Gap of a frustration-free condensate with 4 modes

N bosons with annihilators a, b, c, d have the Hamiltonian H/N, where H = 2B₁†B₁ + 2B₂†B₂ + B₃†B₃ + B₄†B₄ + 2B₅†B₅ + 2B₆†B₆ and
B₁ = a² − b²
B₂ = ac − 2b²
B₃ = ac − 2bd
B₄ = 2ac − c²
B₅ = bd − d²
B₆ = c² − 4d²
Bound the least nonzero level Δ as N → ∞.

All bounds are rounded outwards (lower ones down, upper ones up). The percentage width comes from the printed bounds.

H is a sum of positive terms hᵢⱼ, one for each pair of particles. On monomials in the creation operators it acts by differentiation, and is an integer matrix. Two particles: H = [[4,0,−4,0,0,0], [0,7,−8,−2,−4,0], [−4,−4,20,0,0,0], [0,−2,0,6,0,−4], [0,−2,0,0,6,−16], [0,0,0,−2,−16,68]] on a²,ac,b²,bd,c²,d²; and H = 0 on any other pair. So a pair term has norm at most 72.009.

Upper bounds. A condensate φ on which every B vanishes has zero energy. Move one boson to an eigenvector of the weighted sum of ∇B∇Bᵀ/|φ|². That state is an eigenstate of H/N up to an error of order 1/√N, so each nonzero eigenvalue x is at least Δ. For example, by amplitudes a:b:c:d,
1:1:2:1 has [[36,−28,−2,−4], [−28,46,−10,2], [−2,−10,39,−66], [−4,2,−66,134]]/7, x(49x³ − 1785x² + 15804x − 29104) = 0, so Δ ≤ 2.4981.

Lower bounds. H² sums products of pair terms that coincide (≥ 0), share one particle (T) or are disjoint (R ≥ 0). If T + tR ≥ κH for n particles and some fixed t, averaging over the n-subsets of N particles gives T + tR(n − 3)/(N − 3) ≥ κH(N − 2)/(n − 2). For large N the left side is at most H², so Δ ≥ κ/(n − 2). For n = 3, κ is the least generalized eigenvalue away from the zero mode. On the classes of connected states on which H acts:
a³,a²c,ab²,abd,ac²,ad²,b²c,bcd,c³,cd²: H = [[12,0,−4,0,0,0,0,0,0,0], [0,18,−8,−2,−4,0,−4,0,0,0], [−12,−8,20,0,0,0,0,0,0,0], [0,−4,0,6,0,−4,0,0,0,0], [0,−4,0,0,20,−16,−8,−2,−12,0], [0,0,0,−2,−16,68,0,0,0,0], [0,−4,0,0,−8,0,20,0,0,0], [0,0,0,0,−4,0,0,6,0,−4], [0,0,0,0,−4,0,0,0,18,−16], [0,0,0,0,0,0,0,−2,−48,68]], T = [[96,0,−32,0,0,0,0,0,0,0], [0,210,−88,−22,−100,0,−24,8,48,0], [−96,−88,64,8,16,0,32,0,0,0], [0,−44,16,4,8,0,16,0,0,0], [0,−100,16,4,306,−224,−88,−26,−300,128], [0,0,0,0,−224,0,128,32,192,0], [0,−24,32,8,−88,128,32,8,48,0], [0,16,0,0,−52,64,16,4,24,0], [0,16,0,0,−100,64,16,4,240,−192], [0,0,0,0,128,0,0,0,−576,512]], κ³(κ − 8)(185κ⁵ − 5620κ⁴ + 37475κ³ + 139792κ² − 1190672κ − 1203328) = 0, κ = −4.843
a²b,a²d,abc,acd,b³,b²d,bc²,bd²,c²d,d³: H = [[4,0,0,0,−12,0,0,0,0,0], [0,4,0,0,0,−4,0,0,0,0], [0,0,7,0,−24,−4,−4,0,0,0], [0,0,0,7,0,−8,0,−4,−4,0], [−4,0,−4,0,60,0,0,0,0,0], [0,−4,−2,−4,0,32,0,−4,0,0], [0,0,−2,0,0,0,6,−16,0,0], [0,0,0,−2,0,−4,−16,80,0,−12], [0,0,0,−2,0,0,0,0,6,−48], [0,0,0,0,0,0,0,−4,−16,204]], T = [[32,0,32,0,−480,0,0,0,0,0], [0,0,8,0,0,−48,0,16,0,0], [64,16,68,16,−960,−104,0,8,0,0], [0,0,16,4,0,−80,64,−264,0,24], [−160,0,−160,0,2400,0,0,0,0,0], [0,−48,−52,−40,0,552,0,−152,0,48], [0,0,0,32,0,0,0,−192,0,192], [0,16,4,−132,0,−152,−192,1744,128,−2520], [0,0,0,0,0,0,0,128,512,−6528], [0,0,0,4,0,16,64,−840,−2176,27768]], κ = −19.93
That proves nothing.

Lower bounds on Δ as n grows. Knabe's version uses only the n-particle gap ε and the pair term's norm, and the other columns are κ/(n − 2):
n | largest matrix | gap ε of H ≥ | Knabe (ε − 72.009)/(n − 2) | t = 0 | t = 1 | t = 100 | seconds
3 | 10 | 1.125 | none | fails (≈ −20) | fails (≈ −20) | fails (≈ −20) | 0.02
4 | 19 | 3.187 | none | fails (≈ −7.7) | fails (≈ −7.7) | fails (≈ −7.7) | 0.02
5 | 28 | 5.955 | none | fails (≈ −3.8) | fails (≈ −3.4) | 2.31 | 0.03
7 | 60 | 12.53 | none | fails (≈ −1.2) | 0.134 | 2.461 | 0.05
10 | 146 | 21.41 | none | 0.00741 | 1.73 | 2.484 | 0.2
15 | 408 | 34.23 | none | 0.752 | 2.15 | 2.4912 | 2

So 2.4912 ≤ Δ ≤ 2.4981, a width of 0.28% of the upper bound. A worst state (uncertified) at n = 15, t = 100 has mean composition 16:15:55:14%, against 14.3:14.3:57.1:14.3% for the best condensate above.